Casimir bounds for Fe₁₄ as a trivalent cage of 3 triangles, 3 pentagons and 3 hexagons

All 14 sites are Fe³⁺ (s = 5/2). H = Σ J Sᵢ·Sⱼ over 21 bonds (model values, cm⁻¹):
J = 50 on 1–6, 3–4, 4–5, 4–11, 5–6, 5–13, 6–7, 12–13, 13–14
J = 20 on 1–2, 1–3, 2–3, 2–9, 7–8, 7–14, 8–9, 8–14, 9–10, 10–11, 10–12, 11–12
Bound E₀, the lowest of its 7.8×10¹⁰ energies, by splitting H into solvable pieces.

Bounds, including those in the coupled state's steps, are rounded outwards (lower ones down, upper ones up). Gaps, the slack and its shares come from the printed numbers.

If H is a sum of pieces, E₀ is at least the sum of their lowest eigenvalues. S(A) sums the spins on the sites A, so S(A)² = Σ s(s+1) + 2Σ Sᵢ·Sⱼ. Two such spins of sizes a and b, coupled to c (written a ⊗ b → c), have S(A)·S(B) = [c(c+1) − a(a+1) − b(b+1)]/2. Images are under the 6 symmetries generated by (1 3)(4 6)(7 11)(8 10)(12 14) and (1 7)(2 8)(3 14)(4 13)(11 12).

Minimizing each bond, E₀ ≥ −12×20×(5/2)×(5/2 + 1) − 9×50×(5/2)×(5/2 + 1) = −6037.5. That would need S₁·S(2,3,6) = −3×8.75 = −26.25, below its minimum −21.25.

A star is a site with some of its neighbours. A linear program shares the couplings among stars:
  10 S₁·S(2,3,6) ≥ −10×(5/2)×(15/2 + 1) = −212.5 [6 images]
  10 S₂·S(1,3,9) ≥ −10×(5/2)×(15/2 + 1) = −212.5; likewise S₈·S(7,9,14) and S₁₀·S(9,11,12)
  40 S₄·S(3,5,11) ≥ −40×(5/2)×(15/2 + 1) = −850; likewise S₆·S(1,5,7) and S₁₃·S(5,12,14)
  10 S₅·S(4,6,13) ≥ −10×(5/2)×(15/2 + 1) = −212.5
  10 S₉·S(2,8,10) ≥ −10×(5/2)×(15/2 + 1) = −212.5
Pairs in several pieces get their full J: 2×10 = 20 on 1–2, 1–3, 2–9; 40 + 10 = 50 on 1–6, 4–5 (and pairs equivalent by symmetry). So E₀ ≥ −6×212.5 − 3×212.5 − 3×850 − 212.5 − 212.5 = −4887.5. No weights do better: ⟨Sᵢ·Sⱼ⟩ = −85/12 on 1–2, 1–3, 1–6, 2–3, 2–9, 3–4, 4–5, 4–11, 5–6, 5–13, 6–7, 7–8, 7–14, 8–9, 8–14, 9–10, 10–11, 10–12, 11–12, 12–13, 13–14 obeys all such inequalities at this energy. But it makes S(1,2,3)² = 26.25 + 2×(−3×85/12) = −16.25, below its minimum 0.75.

Adding triangles:
  50 S₄·S(3,5,11) ≥ −50×(5/2)×(15/2 + 1) = −1062.5; likewise S₆·S(1,5,7) and S₁₃·S(5,12,14)
  20 S₉·S(2,8,10) ≥ −20×(5/2)×(15/2 + 1) = −425
  10 S(1,2,3)² ≥ 10×(1/2)×(3/2) = 7.5; likewise S(7,8,14)² and S(10,11,12)²
Subtract the squares' s(s+1) terms, 90×8.75 = 787.5. So E₀ ≥ −3×1062.5 − 425 + 3×7.5 − 787.5 = −4377.5.

S(A)², S(B)² and S(A)·S(B) commute, so mixed pieces are solvable too, bonded or not:
  −6.8 S₅·S(1,3,4,11,12) + 1.3 S(1,3,4,11,12)² is least at 5/2 ⊗ 13/2 → 9: −6.8×16.25 + 1.3×48.75 = −47.125 [3 images]
  −2.6 S(1,3)·S(4,5,11) + 0.7 S(1,3)² + 1.6 S(4,5,11)² is least at 5 ⊗ 7/2 → 17/2: −2.6×17.5 + 0.7×30 + 1.6×15.75 = 0.7 [6 images]
  12.6 S₂·S(1,3,9) + 2.3 S(1,3,9)² is least at 5/2 ⊗ 13/2 → 4: 12.6×(−18.75) + 2.3×48.75 = −124.125 [3 images]
  46.8 S₄·S(3,5,11) + 7.8 S(3,5,11)² is least at 5/2 ⊗ 15/2 → 5: 46.8×(−21.25) + 7.8×63.75 = −497.25 [3 images]
  3.6 S₅·S(4,6,13) ≥ −3.6×(5/2)×(15/2 + 1) = −76.5
  −4.6 S₉·S(1,2,3) + 3.7 S(1,2,3)² is least at 5/2 ⊗ 3/2 → 4: −4.6×3.75 + 3.7×3.75 = −3.375 [3 images]
  12 S₉·S(2,8,10) ≥ −12×(5/2)×(15/2 + 1) = −255
  −13 S₁·S₇ ≥ −13×(5/2)×(5/2) = −81.25; likewise S₃·S₁₁ and S₁₂·S₁₄
  −2.6 S₁·S₁₂ ≥ −2.6×(5/2)×(5/2) = −16.25; likewise S₃·S₁₄ and S₇·S₁₁
Pairs in several pieces get their full J: 12.6 + 7.4 = 20 on 1–2; 7.4 + 4.6 + 2×2.6 + 2×1.4 = 20 on 1–3; 2.6 − 2.6 = 0 on 1–4, 1–11, 1–12; 15.6 + 3.2 − 2×2.6 − 2×6.8 = 0 on 1–5; 46.8 + 3.2 + 2.6 − 2.6 = 50 on 1–6; 15.6 + 2.6 − 2×2.6 − 13 = 0 on 1–7; 4.6 − 4.6 = 0 on 1–9; 12.6 + 12 − 4.6 = 20 on 2–9; 46.8 + 3.6 + 2×3.2 − 6.8 = 50 on 4–5 (and pairs equivalent by symmetry). Subtract the squares' s(s+1) terms, 180.9×8.75 = 1582.875. So E₀ ≥ −3×47.125 + 6×0.7 − 3×124.125 − 3×497.25 − 76.5 − 3×3.375 − 255 − 3×81.25 − 3×16.25 − 1582.875 = −4218.3.

Any state's mean energy bounds E₀ from above. A collinear state with 2, 4, 6, 8, 10, 13 down frustrates 1–3, 7–14, 11–12 and gives −9×312.5 − 9×125 + 3×125 = −3562.5. In a coupled state Sᵢ acts as gᵢS(A) (projection theorem), with g = 1 at first. Joining A to B adds the energy K times the product S(A)·S(B), where K = Σ J gᵢgⱼ over the bonds between them:
  Align S(1,5,7) to 15/2: g = 1/3.
  Align S(2,4,10) to 15/2: g = 1/3.
  Align S(3,11) to 5: g = 1/2.
  Align S(12,14) to 5: g = 1/2.
  S(1,5,7) with S₆, 15/2 ⊗ 5/2 → 5: product (30 − 63.75 − 8.75)/2 = −21.25, K = 3×50×(1/3) = 50, energy −1062.5; g scales by (63.75 − 21.25)/30 = 17/12 and −5/12.
  S(1,5,6,7) with S(12,14), 5 ⊗ 5 → 10: product (110 − 30 − 30)/2 = 25, K = 20×(17/36)×(1/2) = 85/18, energy 2125/18; g scales by 1/2 and 1/2.
  S(1,5,6,7,12,14) with S₁₃, 10 ⊗ 5/2 → 15/2: product (63.75 − 110 − 8.75)/2 = −27.5, K = 50×(17/72) + 2×50×(1/4) = 1325/36, energy −72875/72; g scales by (110 − 27.5)/63.75 = 22/17 and −5/17.
  S(1,5,6,7,12,13,14) with S₉, 15/2 ⊗ 5/2 → 10: product (110 − 63.75 − 8.75)/2 = 18.75, K = 0, energy 0; g scales by (63.75 + 18.75)/110 = 3/4 and 1/4.
  S(1,5,6,7,9,12,13,14) with S₈, 10 ⊗ 5/2 → 15/2: product (63.75 − 110 − 8.75)/2 = −27.5, K = 20×(11/48) + 20×(1/4) + 20×(33/136) = 2945/204, energy < −396.99; g scales by (110 − 27.5)/63.75 = 22/17 and −5/17.
  S(1,5…9,12,13,14) with S(3,11), 15/2 ⊗ 5 → 25/2: product (168.75 − 63.75 − 30)/2 = 37.5, K = 20×(121/408)×(1/2) + 20×(363/1156)×(1/2) < 6.1059, energy < 228.98; g scales by (63.75 + 37.5)/168.75 = 3/5 and 2/5.
  S(1,3,5…9,11,12,13,14) with S(2,4,10), 25/2 ⊗ 15/2 → 5: product (30 − 168.75 − 63.75)/2 = −101.25, K = 20×(121/680)×(1/3) + 2×20×(1/5)×(1/3) + 2×50×(1/5)×(1/3) + 50×(121/680)×(1/3) + 2×20×(33/170)×(1/3) + 20×(1089/5780)×(1/3) > 17.32958, energy < −1754.61.
So E₀ ≤ −1062.5 + 2125/18 − 72875/72 − 396.99 + 228.98 − 1754.61 < −3879.2, with S = 5.

method | certified E₀ | relative gap to −4011.8
21 bonds | ≥ −6037.5 | 50%
+ 56 stars | ≥ −4887.5 | 22%
+ 3 triangles | ≥ −4377.5 | 9.1%
26 pieces as above | ≥ −4218.3 | 5.1%
best mixed pieces found on pairs, ≤ 6 connected sites, stars or bicliques (0.2 s) | ≥ −4213.1 | 5.0%
SDP, ⟨O†O⟩ ≥ 0 for O linear in the spins (21 moments, <0.1 s) | ≥ −4987.6 | 24%
SDP, O quadratic (772 moments, 1 s) | ≥ −4024.7 | 0.32%
collinear | ≤ −3562.5 | 11%
coupled | ≤ −3879.2 | 3.3%
matrix-product state (80 multiplets kept, S = 5, 10 s) | ≤ −4011.8 | 0

Uncertified ⟨Sᵢ·Sⱼ⟩, averaged over images, in the matrix-product state (coupled state in brackets): −6.77 (−6.47) on 1–2, 5.59 (5.78) on 1–3, −7.18 (−6.90) on 1–6, −6.80 (−6.66) on 2–9, −6.48 (−6.53) on 4–5. The last split's slack, −4011.8 + 4218.3 = 206.5, divides among its pieces by how far their means in that state (from unrounded correlations) exceed their minima:
piece | mean | minimum | share with images
−4.6 S₉·S(1,2,3) + 3.7 S(1,2,3)² | 16.1 | −3.375 | 28%
−2.6 S(1,3)·S(4,5,11) + 0.7 S(1,3)² + 1.6 S(4,5,11)² | 8.6 | 0.7 | 23%
−6.8 S₅·S(1,3,4,11,12) + 1.3 S(1,3,4,11,12)² | −35.3 | −47.125 | 17%
12.6 S₂·S(1,3,9) + 2.3 S(1,3,9)² | −116.8 | −124.125 | 11%
46.8 S₄·S(3,5,11) + 7.8 S(3,5,11)² | −492.1 | −497.25 | 7%
12 S₉·S(2,8,10) | −245 | −255 | 5%
3.6 S₅·S(4,6,13) | −70.0 | −76.5 | 3%
−2.6 S₁·S₁₂ | −14.2 | −16.25 | 3%
−13 S₁·S₇ | −79.6 | −81.25 | 2%
Rounding makes the shares total 99%.